The dipole moment μ_z of 7-azaindole from density matrices under an energy cap

7-Azaindole, C₇H₆N₂, has the SMILES c1cnc2[nH]ccc2c1, whose order numbers its heavy atoms. It is held planar, with these (y, z) in Å: C1 (−0.52, −2.14), C2 (0.88, −2.05), N3 (1.57, −0.90), C4 (0.80, 0.19), N5 (1.27, 1.49), C6 (0.19, 2.36), C7 (−0.98, 1.64), C8 (−0.62, 0.25), C9 (−1.29, −0.98). Hydrogens lie on the outer bisectors, with C–H = 1.09 Å and N–H = 1.01 Å. Ĥ is the Coulomb Hamiltonian of 8 of its 10 valence π electrons (54 electrons in all are frozen) in 8 orbitals: π₂² π₃² π₄² π₅² of Hartree–Fock (RHF) in 6-31G, and the 4 virtual π combinations closest to the STO-3G space. Its rounded integrals define a finite-basis problem, not the continuum one. Energies are in mEh, with totals counted from E(RHF) = −377.310 Eh. The Fock levels are π₂ −492, π₃ −415, π₄ −322 (30% on C1), π₅ −297 (25% on C6), π₆ 181 (28% on C9), π₇ 242 (31% on C4), π₈ 319 (33% on C7) and π₉ 456 (23% on C8). Percentages are uncertified weights of orbitals on atoms and, below, of vectors in excitations i → a of the RHF determinant (only the largest are listed).

ψ is the lowest of 1764 ¹A′ states (in Cs), and A is the dipole moment μ_z, Σqz over all charges q, about the centre of nuclear charge (in D). Operators are projected on these states. Enclose ⟨A⟩ in ψ by semidefinite programs over the 1108 elements of the one- and two-electron density matrices, given the electron number N, the spin S and an upper bound U on the energy. Bounds are rounded outwards. Widths are taken from the printed bounds; other table entries, intermediate steps and diagnostics use unrounded values.

The one-electron matrix of A has the rounded eigenvalues −10.8, −7.9, −4, −1.1, 3.2, 4.7, 9.4, 10.2, and the frozen electrons add 0.1. Filling the unrounded ones from either end with 4 pairs gives A₋ = −48 ≤ A ≤ A₊ = 55. Shell by shell, RHF gives 0.075 (frozen electrons) + 2×1.703 (π₂) + 2×0.040 (π₃) + 2×1.966 (π₄) − 2×3.050 (π₅) ≈ 1.39. Every state has ⟨O†O⟩ ≥ 0 for O ~ aa (D), a†a† (Q) and a†a (G), and ⟨O†O + OO†⟩ ≥ 0 for aaa (T1). For O ~ a†a that keep its spin and spatial symmetry, the eigenstate ψ also obeys 28 Brillouin equations ⟨[Ĥ, O]⟩ = 0 (B) and, being the lowest, stability, ⟨[O†, [Ĥ, O]]⟩ ≥ 0 (St). So ⟨A⟩ lies between the extremes of A over all density matrices that pass these tests and have ⟨Ĥ⟩ ≤ U; no gap is needed. With U = −80.35, from full CI, verified dual solutions give these intervals, whose widths are in units of 0.108, the distance from RHF's 1.390 to the uncertified true 1.282:
conditions | largest block | seconds | energy ≥ | ⟨A⟩ | width
D and occupations ≤ 2 | 36 | 2.0 | −1846 | [−42, 49] | 840
DQ | 36 | 2.2 | −644 | [−10, 16] | 240
DQG | 64 | 4.9 | −102 | [−2.0, 5.0] | 65
DQG + B | 64 | 4.2 | −102 | [0.0, 3.0] | 28
DQG + T1 | 168 | 12 | −86.3 | [−0.5, 3.2] | 34
DQG + T1 + B | 168 | 12 | −86.3 | [0.6, 2.1] | 14

B removes 57% of the DQG width. It cannot raise the energy bound, since the relaxed set is closed under orbital rotations. T1 takes the distance from that bound to U from 21.65 to 5.95, for which a square-root law predicts a width of 7×√(5.95/21.65) ≈ 3.7; it is 3.7. Keeping occupations between 0 and 2, DQG + B gives [−0.6, 3.9] without D, [−0.6, 3.7] without Q and [−8, 15] without G.

On states of this N and S, with the squares O†O sorted by O's spin, the DQG certificates read, with rounded multipliers, A + 2.0 ⪰ 0.0821(U − Ĥ) + squares, whose mean in ψ includes 49% from singlet G, 23% from triplet G and 14% from singlet D; and 5.0 − A ⪰ 0.0870(U − Ĥ) + squares, whose mean in ψ includes 49% from singlet G, 21% from triplet G and 13% from singlet Q. DQG's extreme one-electron density matrices (uncertified) differ most in:
element | of A | at the minimum | in ψ | at the maximum
π₅–π₆ | 3.9 | −0.167 | −0.001 | 0.195
π₄–π₇ | 3 | −0.110 | −0.017 | 0.116
π₄–π₆ | 2.2 | −0.130 | −0.008 | 0.077
π₅–π₇ | 2.1 | −0.070 | 0.005 | 0.108
The minimum has |⟨[Ĥ, O]⟩| = 170 for the rotation of π₅ into π₆, and a violated doublet T1 condition, led by a(π₃) a(π₃) a(π₉). The maximum has |⟨[Ĥ, O]⟩| = 180 for the rotation of π₅ into π₆, and a violated doublet T1 condition, led by a(π₄) a(π₅) a(π₈).

Looser caps give these intervals, beside the extremes over genuine states under the same cap:
cap U | all ¹A′ states (uncertified) | DQG | DQG + B | DQG + B + St
none | – | [−48, 55] | [−45, 53] | [−21, 27]
0 (RHF) | [−5, 8] | [−7, 10] | [−2.4, 5.9] | [−2.4, 5.9]
−74.3 (CISD) | [−0.5, 3.1] | [−2.5, 5.5] | [−0.2, 3.3] | [−0.2, 3.3]
−80.35 (full CI) | [1.248, 1.317] | [−2.0, 5.0] | [0.0, 3.0] | [0.0, 3.0]

Under the RHF cap, DQG + B gives a narrower interval than perfect knowledge of which density matrices belong to states would. With no cap, B and St leave 47% of DQG's interval, and B alone 95%. Every interval contains the RHF value, 1.39, so the direction of the correlation shift is not decided. ⟨A⟩ is positive, as DQG + T1 + B is the first to prove.